Choosing moments to bound the energy of a C₉H₇ radical with one triangle and one pentagon in the Hubbard model

The molecule is C₉H₇, with the SMILES [CH2]C(=C)C1=C2C=CC=C21. Its nine carbons, numbered in that order, have one π orbital each, and the 10 bonds are 1–2–3, 4–5–6–7–8–9, 2–4, 4–9 and 5–9. The Hamiltonian is H = −t Σ hᵢⱼ + U Σ nᵢ↑nᵢ↓, where hᵢⱼ = Σσ (c†ᵢσ cⱼσ + h.c.) hops along a bond. Here t = 1 and U = 3, so energies are in units of t.

E₀ is the lowest energy of this finite lattice model with nine π electrons. Which of 11 families of constraints raise a lower bound on it most cheaply?

Bounds are rounded outwards (lower ones down, upper ones up), and in the table of candidates, shares between 1.5% and 2% are rounded down. Unless stated otherwise, gaps and percentages come from the printed numbers.

The Hückel levels are −2.562, −1.618, −1, −0.618, 0, 0.618, 1.562, 1.618 and 2, so nine free electrons leave an open shell, with one in the orbital at 0, at a total of −11.60. With the interaction, the best determinant found gives E₀ ≤ −5.5137, and a Lanczos vector of spin 1/2 over 15,876 determinants gives E₀ ≤ −6.4468. Their difference, 0.9331, serves as the correlation energy.

A ground state chosen with total Sᶻ = ½ makes the matrix ⟨A†B⟩ positive semidefinite for A, B in any list of operators, and has ⟨A†(Σnᵢ − 9)⟩ = ⟨A†(Sᶻ − ½)⟩ = 0, so the least ⟨H⟩ under these conditions is a lower bound. The first list has 1, cᵢσ, nᵢ, nᵢ↑nᵢ↓, cᵢ↑cᵢ↓, the spins Sᵢ and their adjoints. Averaging over the four permutations of the atoms that preserve H leaves 256 unknown moments, and the bound is −11.3268. No state has the optimal moments found. They make atom 2 empty, single and double with probabilities p₀ = 0.000, p₁ = 1.000 and p₂ = 0.000, for which Cauchy–Schwarz limits √(⟨h₁₂⟩² + ⟨h₂₃⟩² + ⟨h₂₄⟩²) to √(8p₁)(√p₀ + √p₂) = 0.00, yet they have √(1.308² + 1.308² + 0.741²) = 1.99.

At atom 2 the equations of motion are
  [c₂↑, H] = −c₁↑ − c₃↑ − c₄↑ + 3n₂↓c₂↑,
  [n₂↓c₂↑, H] = 3n₂↓c₂↑ − (n₂↓c₁↑ − S⁻₂c₁↓ + c†₁↓c₂↑c₂↓) − (n₂↓c₃↑ − S⁻₂c₃↓ + c†₃↓c₂↑c₂↓) − (n₂↓c₄↑ − S⁻₂c₄↓ + c†₄↓c₂↑c₂↓).
They suggest some of these 11 candidates, each taken together with adjoints, spin-rotated images and i ↔ j:
- Hubbard operators: nᵢ↓cᵢ↑ on the 9 atoms
- bond hops: c†ᵢσ cⱼσ′ on the 10 bonds
- bond pairs: cᵢσ cⱼσ′ on the 10 bonds
- spin-dressed electrons: Sᶻᵢcⱼ↑ + S⁻ᵢcⱼ↓ on the 10 bonds
- charge-dressed electrons: nᵢcⱼ↑ on the 10 bonds
- pair-dressed holes: c†ⱼ↓cᵢ↑cᵢ↓ on the 10 bonds
- exchange operators: Sᵢ·Sⱼ on the 10 bonds
- distant spin dressings: Sᶻᵢcₖ↑ + S⁻ᵢcₖ↓ on the 12 pairs i, k two bonds apart
- distant hops: c†ᵢσ cₖσ′ on the 12 pairs i, k two bonds apart
- three-site density matrices: ρ ⪰ 0 on the 13 connected triples
- stationarity conditions: ⟨[H, A†B]⟩ = 0, true of any eigenstate, for A and B of the form cᵢ↑ or nᵢ↓cᵢ↑

Each round tries every candidate left. The table gives the share of the remaining gap that it closes, and in brackets the moments that it adds. Of those that close at least 2% and a third of the round's largest share, the best per added moment is kept. A row ends when its family is kept. We stop after five rounds. Figures for sets whose bounds aren't printed use unrounded values.

candidate | round 1 | round 2 | round 3 | round 4 | round 5
Hubbard operators | 86% (108)
bond hops | 82% (470) | 9% (448) | 9% (384) | 1.8% (319) | 1.7% (241)
bond pairs | 53% (202) | 0% (180) | 0% (156) | 0% (156) | 1% (102)
spin-dressed electrons | 0% (320) | 64% (403)
charge-dressed electrons | 59% (301) | 20% (381) | 11% (583) | 7% (790) | 15% (641)
pair-dressed holes | 48% (275) | 9% (373) | 7% (587) | 5% (796) | 25% (631)
exchange operators | 0% (116) | 0% (116) | <0.1% (112) | <0.1% (78) | 0% (57)
distant spin dressings | 0% (402) | 29% (496) | 54% (804)
distant hops | 10% (589) | 0% (565) | 10% (504) | 0.2% (416) | 0.1% (395)
three-site density matrices | 75% (1185) | 30% (1113) | 25% (936) | 8% (852)
stationarity conditions | 0% (134) | 0.1% (99) | 1% (99) | 1% (99) | 4% (66)

round | added | moments | largest block | seconds for the kept set | E₀ ≥ | gap/correlation energy
1 | Hubbard operators | 364 | 17 | 0.2 | −7.1531 | 76%
2 | spin-dressed electrons | 767 | 23 | 1.1 | −6.6999 | 27%
3 | distant spin dressings | 1571 | 35 | 5.3 | −6.5638 | 13%
4 | three-site density matrices | 2423 | 35 | 17 | −6.5541 | 11%
5 | pair-dressed holes | 3054 | 46 | 28 | −6.5272 | 8.6%

The spin-dressed electrons work together with the Hubbard operators: they raise the bound by under 0.001 in round 1, but by 0.4532 in round 2. Once the Hubbard operators are in, the gain from bond hops falls from 3.990 to 0.066. Leaving one family out of the final set multiplies its gap by 4.8 (Hubbard operators), 3.0 (spin-dressed electrons), 1.87 (distant spin dressings), 1.38 (three-site density matrices) and 1.33 (pair-dressed holes).

Here are some uncertified moments of the optima found, beside the symmetry-averaged trial state's. Spin correlations are left out where the energy needn't fix them yet.

moment | round 1 | round 2 | round 5 | trial state
⟨n₁⟩ | 1.001 | 0.993 | 0.987 | 0.986
⟨n₂⟩ | 1.008 | 0.993 | 0.989 | 0.988
⟨n₄⟩ | 0.956 | 0.902 | 0.886 | 0.872
⟨n₅⟩ | 0.981 | 0.982 | 0.983 | 0.982
⟨n₆⟩ | 1.031 | 1.067 | 1.083 | 1.091
⟨n₁↑n₁↓⟩ | 0.059 | 0.068 | 0.072 | 0.073
⟨n₂↑n₂↓⟩ | 0.156 | 0.144 | 0.145 | 0.145
⟨n₄↑n₄↓⟩ | 0.098 | 0.104 | 0.107 | 0.109
⟨n₅↑n₅↓⟩ | 0.113 | 0.135 | 0.143 | 0.150
⟨n₆↑n₆↓⟩ | 0.130 | 0.171 | 0.189 | 0.202
⟨h₁₂⟩ | 1.104 | 1.083 | 1.093 | 1.112
⟨h₂₄⟩ | 0.838 | 0.791 | 0.724 | 0.666
⟨h₄₅⟩ | 0.932 | 1.009 | 1.068 | 1.096
⟨h₅₆⟩ | 1.064 | 1.154 | 1.176 | 1.188
⟨h₅₉⟩ | 0.780 | 0.553 | 0.470 | 0.452
⟨S₁·S₂⟩ | – | −0.315 | −0.302 | −0.310
⟨S₂·S₄⟩ | – | −0.173 | −0.103 | −0.079
⟨S₄·S₅⟩ | – | −0.222 | −0.222 | −0.222
⟨S₅·S₆⟩ | – | −0.292 | −0.278 | −0.270

The mean occupations per one-electron orbital, each rounded on its own, are:

level | round 1 | round 2 | round 5 | trial state
−2.562 | 1.964 | 1.932 | 1.927 | 1.925
−1.618 | 1.896 | 1.888 | 1.879 | 1.872
−1.000 | 1.782 | 1.774 | 1.792 | 1.815
−0.618 | 1.590 | 1.759 | 1.825 | 1.860
0.000 | 1.009 | 1.026 | 1.000 | 1.000
0.618 | 0.489 | 0.285 | 0.225 | 0.186
1.562 | 0.100 | 0.125 | 0.121 | 0.120
1.618 | 0.106 | 0.125 | 0.140 | 0.131
2.000 | 0.064 | 0.085 | 0.092 | 0.090

With the multipliers checked in interval arithmetic, the families kept give −6.5272 ≤ E₀ ≤ −6.4468. For other values of U, here is the bracket with the first list and Hubbard operators, and the share of it that one more family closes.

U | 1 | 2 | 4 | 8 | 16
E₀ ≤ | −9.577 | −7.860 | −5.332 | −2.970 | −1.535
E₀ ≥ | −9.689 | −8.261 | −6.270 | −4.060 | −2.279
bond hops | 2% | 9% | 9% | 6% | 4%
bond pairs | 0% | 0% | 0% | 0% | 0.2%
spin-dressed electrons | 66% | 67% | 62% | 63% | 69%
charge-dressed electrons | 36% | 25% | 18% | 15% | 12%
pair-dressed holes | 19% | 13% | 7% | 5% | 3%
exchange operators | 0% | 0% | 0% | 0% | 0%
distant spin dressings | 44% | 39% | 22% | 13% | 7%
distant hops | 0% | 0% | 0% | 0% | 0%
three-site density matrices | 33% | 33% | 28% | 32% | 39%
stationarity conditions | 1% | 0.3% | 0.2% | 0.2% | 0.3%